Weighted Anderson clusters for a spin-½ Heisenberg strip with four sites, one square and two pentagons per cell

Each cell n ∈ ℤ has spins aₙ, bₙ, cₙ and dₙ of length ½ (ħ = 1), and

H = Σₙ [aₙ·bₙ + aₙ·cₙ + aₙ·dₙ + cₙ·aₙ₊₁ + dₙ·aₙ₊₁ + bₙ·bₙ₊₁].

Bound the ground-state energy per cell, e, by sharing each coupling among its copies in a finite cluster, equally and then optimally.

Gaps come from the printed, rounded bounds.

If the translates of K add up to H, then e is at least K's lowest level. All bounds are verified and rounded outwards. On the consecutive sites a₁, b₁, c₁, d₁, a₂, b₂ (written a₁…b₂), equal shares give

K = (1/2) (a₁·b₁ + a₂·b₂) + a₁·c₁ + a₁·d₁ + c₁·a₂ + d₁·a₂ + b₁·b₂.

The sectors of K begin at −(5 + √37)/4 ≈ −2.771 for total spin 0 (5 multiplets), −1.882 for 1 (9), −0.651 for 2 (5) and 1.5 for 3 (1). So e ≥ −2.771.

On a₁…d₂, equal shares give

K = (1/2) (a₁·b₁ + a₂·b₂ + a₁·c₁ + a₂·c₂ + a₁·d₁ + a₂·d₂) + c₁·a₂ + d₁·a₂ + b₁·b₂.

The sectors of K begin at −2.276 for total spin 0 (14 multiplets), −2.400 for 1 (28), −1.874 for 2 (20), −0.720 for 3 (7) and 1.5 for 4 (1). So e ≥ −2.400.

The lowest multiplet has ⟨a₁·b₁⟩ = −0.071 and ⟨a₂·b₂⟩ = −0.031; ⟨a₁·c₁⟩ = −0.48 and ⟨a₂·c₂⟩ = −0.24; ⟨a₁·d₁⟩ = −0.48 and ⟨a₂·d₂⟩ = −0.24. To first order, moving part of a positive coupling to a copy with a higher mean raises the level. Optimizing and rounding gives

K = 0.4 a₁·b₁ + 0.6 a₂·b₂ + 0.1 a₁·c₁ + 0.9 a₂·c₂ + 0.1 a₁·d₁ + 0.9 a₂·d₂ + c₁·a₂ + d₁·a₂ + b₁·b₂.

The sectors of K begin at −1.879 for total spin 0, −2.283 for 1, −2.226 for 2, −1.170 for 3 and 1.5 for 4. So e ≥ −2.283. This cluster's −2.279 in the table below uses the shares before rounding.

Matrix-product states of bond dimension χ give e ≤ −1.657 (χ = 2), −1.879 (χ = 4), −1.932 (χ = 8), −1.944 (χ = 16) and −1.946 (χ = 32 to 48). For 12 of the 28 clusters tried, picked by their results, the table has the lower bound with equal shares, that level's total spin, and the bound with optimized shares. A gap is the distance to −1.946 as a fraction of |e| ≈ 1.946.

cluster | spins | states | equal shares | total spin | gap | optimized | gap | time
a₁…b₂ | 6 | 64 | −2.771 | 0 | 42% | −2.771 | 42% | 0.01 s
b₁…d₂ | 7 | 128 | −2.342 | 3/2 | 20% | −2.342 | 20% | 0.01 s
a₁…d₂ | 8 | 256 | −2.400 | 1 | 23% | −2.279 | 17% | 0.03 s
b₁…b₃ | 9 | 512 | −2.214 | 3/2 | 14% | −2.092 | 7.5% | 0.04 s
b₁…c₃ | 10 | 1024 | −2.162 | 2 | 11% | −2.078 | 6.8% | 0.2 s
a₁…c₃ | 11 | 2048 | −2.213 | 3/2 | 14% | −2.067 | 6.2% | 0.1 s
b₁…d₃ | 11 | 2048 | −2.074 | 5/2 | 6.6% | −2.045 | 5.1% | 0.1 s
c₁…a₄ | 11 | 2048 | −2.350 | 3/2 | 21% | −2.259 | 16% | 0.2 s
d₁…b₄ | 11 | 2048 | −2.213 | 3/2 | 14% | −2.067 | 6.2% | 0.1 s
a₁…d₃ | 12 | 4096 | −2.155 | 2 | 11% | −2.043 | 5.0% | 0.3 s
b₁…b₄ | 13 | 8192 | −2.150 | 3/2 | 10% | −2.032 | 4.4% | 0.7 s
a₁…b₄ | 14 | 16384 | −2.181 | 1 | 12% | −2.023 | 4.0% | 3 s

So −2.023 ≤ e ≤ −1.946. The lower bound comes from the row a₁…b₄, by a separate certificate that is not printed. The cluster c₁…a₄, which cuts a₁·c₁, a₁·d₁, b₁·b₂ on the left and a₄·b₄, a₄·c₄, a₄·d₄, b₃·b₄ on the right, leaves an optimized gap of 0.313, which is 3.2 times the 0.099 of b₁…d₃, which cuts a₁·b₁, a₁·c₁, a₁·d₁, b₀·b₁ on the left and c₃·a₄, d₃·a₄, b₃·b₄ on the right.

On a₁…b₄, the rounded shares below, listed from left to right, prove e ≥ −2.024. This cluster's −2.023 in the table above uses the shares before rounding. At the optimum, some state of the lowest level gives all copies of a term one mean. The means are uncertified.

term | copies' means at equal shares | new shares | common mean at the optimum | trial state
aₙ·bₙ | −0.10, −0.05, −0.05, −0.10 | 0.08, 0.42, 0.42, 0.08 | −0.102 | −0.106
aₙ·cₙ | −0.48, −0.36, −0.35 | 0.04, 0.51, 0.45 | −0.361 | −0.355
aₙ·dₙ | −0.48, −0.36, −0.35 | 0.04, 0.51, 0.45 | −0.361 | −0.355
cₙ·aₙ₊₁ | −0.35, −0.36, −0.48 | 0.45, 0.51, 0.04 | −0.361 | −0.355
dₙ·aₙ₊₁ | −0.35, −0.36, −0.48 | 0.45, 0.51, 0.04 | −0.361 | −0.355
bₙ·bₙ₊₁ | −0.66, −0.26, −0.66 | 0.25, 0.5, 0.25 | −0.476 | −0.422

Periodic rings have the uncertified energies per cell −1.8259 for 3 cells (above [−2.023, −1.946]) and −1.9915 for 4 (inside).

With coupling J on bₙ·bₙ₊₁, the cluster a₁…d₂ has these rounded best shares. The upper bounds use χ ≤ 16.

J | equal-share bound | shares of aₙ·bₙ | aₙ·cₙ | aₙ·dₙ | e ≥ | e ≤
0.25 | −1.851 | 0.3, 0.7 | 0.2, 0.8 | 0.2, 0.8 | −1.768 | −1.662
0.5 | −2.033 | 0.35, 0.65 | 0.1, 0.9 | 0.1, 0.9 | −1.925 | −1.740
1.5 | −2.770 | 0.4, 0.6 | 0.05, 0.95 | 0.05, 0.95 | −2.649 | −2.157
2 | −3.142 | 0.4, 0.6 | 0.02, 0.98 | 0.02, 0.98 | −3.024 | −2.371